A triangle in the magnetic field B = 0.6

The vertices are (0, 0), (9, 3) and (3, 8). Bound the lowest eigenvalue λ₁ of the continuum (−i∇ − A)², with curl A = B and hard walls.

Bounds, including that on |A|, are rounded outwards (lower ones down, upper ones up). Percentages come from the printed bounds.

The flux is 0.6×31.5/2π = 3.01 quanta. Take A = B(0.1x − 0.6y + 2.1, 0.4x − 0.1y − 1.1).

corner | A/B | squared
(0, 0) | (2.1, −1.1) | 5.62
(9, 3) | (1.2, 2.2) | 6.28
(3, 8) | (−2.4, −0.7) | 6.25

So |A| ≤ 2.51B, and by the triangle inequality no √λₙ moves faster than 2.51 per unit of B. If the bound so carried for level n exceeds Ritz value n − 1, Lehmann–Goerisch restores tight lower bounds below n. Each step thus spends at least one level. At B = 0, where Lehmann–Goerisch starts the chain from Liu's bound on a higher level, 0.73348 ≤ λ₁ ≤ 0.73349. Each row carries one bound to the next field, checks it against the Ritz value below it, and encloses λ₁ there.

at the old B | new B | carried bound | Ritz | λ₁
λ₂₈ ≥ 13.80 | 0.005 | (√13.80 − 0.01255)² ≥ 13.70 | λ₂₇ ≤ 13.42 | 0.7334 to 0.7335
λ₂₆ ≥ 13.02 | 0.01 | (√13.02 − 0.01255)² ≥ 12.92 | λ₂₅ ≤ 12.75 | 0.7335 to 0.7336
λ₂₅ ≥ 12.29 | 0.015 | (√12.29 − 0.01255)² ≥ 12.20 | λ₂₄ ≤ 12.06 | 0.7335 to 0.7336
λ₂₄ ≥ 11.66 | 0.02 | (√11.66 − 0.01255)² ≥ 11.57 | λ₂₃ ≤ 11.35 | 0.7336 to 0.7337
λ₂₃ ≥ 11.20 | 0.025 | (√11.20 − 0.01255)² ≥ 11.11 | λ₂₂ ≤ 10.95 | 0.7337 to 0.7338
λ₂₀ ≥ 10.49 | 0.045 | (√10.49 − 0.0502)² ≥ 10.16 | λ₁₉ ≤ 10.000 | 0.7343 to 0.7344
λ₁₉ ≥ 9.909 | 0.065 | (√9.909 − 0.0502)² ≥ 9.595 | λ₁₈ ≤ 9.437 | 0.7353 to 0.7354
λ₁₈ ≥ 9.369 | 0.095 | (√9.369 − 0.0753)² ≥ 8.913 | λ₁₇ ≤ 8.813 | 0.7373 to 0.7374
λ₁₇ ≥ 8.736 | 0.125 | (√8.736 − 0.0753)² ≥ 8.296 | λ₁₆ ≤ 8.197 | 0.7401 to 0.7402
λ₁₆ ≥ 8.161 | 0.135 | (√8.161 − 0.0251)² ≥ 8.018 | λ₁₅ ≤ 7.982 | 0.7412 to 0.7413
λ₁₅ ≥ 7.904 | 0.155 | (√7.904 − 0.0502)² ≥ 7.624 | λ₁₄ ≤ 7.565 | 0.7437 to 0.7438
λ₁₄ ≥ 7.495 | 0.18 | (√7.495 − 0.06275)² ≥ 7.155 | λ₁₃ ≤ 7.070 | 0.7473 to 0.7474
λ₁₃ ≥ 7.044 | 0.21 | (√7.044 − 0.0753)² ≥ 6.649 | λ₁₂ ≤ 6.579 | 0.7523 to 0.7524
λ₁₂ ≥ 6.556 | 0.24 | (√6.556 − 0.0753)² ≥ 6.176 | λ₁₁ ≤ 6.124 | 0.7580 to 0.7581
λ₁₁ ≥ 6.114 | 0.28 | (√6.114 − 0.1004)² ≥ 5.627 | λ₁₀ ≤ 5.583 | 0.7669 to 0.7670
λ₁₀ ≥ 5.572 | 0.33 | (√5.572 − 0.1255)² ≥ 4.995 | λ₉ ≤ 4.959 | 0.7797 to 0.7798
λ₉ ≥ 4.950 | 0.36 | (√4.950 − 0.0753)² ≥ 4.620 | λ₈ ≤ 4.584 | 0.7884 to 0.7885
λ₈ ≥ 4.577 | 0.38 | (√4.577 − 0.0502)² ≥ 4.364 | λ₇ ≤ 4.330 | 0.7946 to 0.7947
λ₇ ≥ 4.324 | 0.45 | (√4.324 − 0.1757)² ≥ 3.624 | λ₆ ≤ 3.583 | 0.8188 to 0.8189
λ₆ ≥ 3.580 | 0.515 | (√3.580 − 0.16315)² ≥ 2.989 | λ₅ ≤ 2.956 | 0.8447 to 0.8448
λ₅ ≥ 2.954 | 0.535 | (√2.954 − 0.0502)² ≥ 2.783 | λ₄ ≤ 2.732 | 0.8532 to 0.8533
λ₄ ≥ 2.731 | 0.6 | (√2.731 − 0.16315)² ≥ 2.218 | λ₃ ≤ 2.004 | 0.883211 to 0.883212

After 22 steps with 651 quintic functions (6.6 s), 0.883211 ≤ λ₁ ≤ 0.883212, a width of 0.00067% of the magnetic shift, which is about 0.883212 − 0.73348 = 0.149732. Also 1.426 ≤ λ₂ ≤ 1.427 and 2.003 ≤ λ₃ ≤ 2.004. The Landau bound λ₁ ≥ B reaches 68% of λ₁, and the diamagnetic bound, which is the field-free 0.73348, reaches 83%. Uncertified, the field-free state has the position covariance C ≈ [1.02, 0.092; 0.092, 0.894], so its shift B² det C/tr C ≈ 0.170 in the best linear gauge is 1.14 times the true one.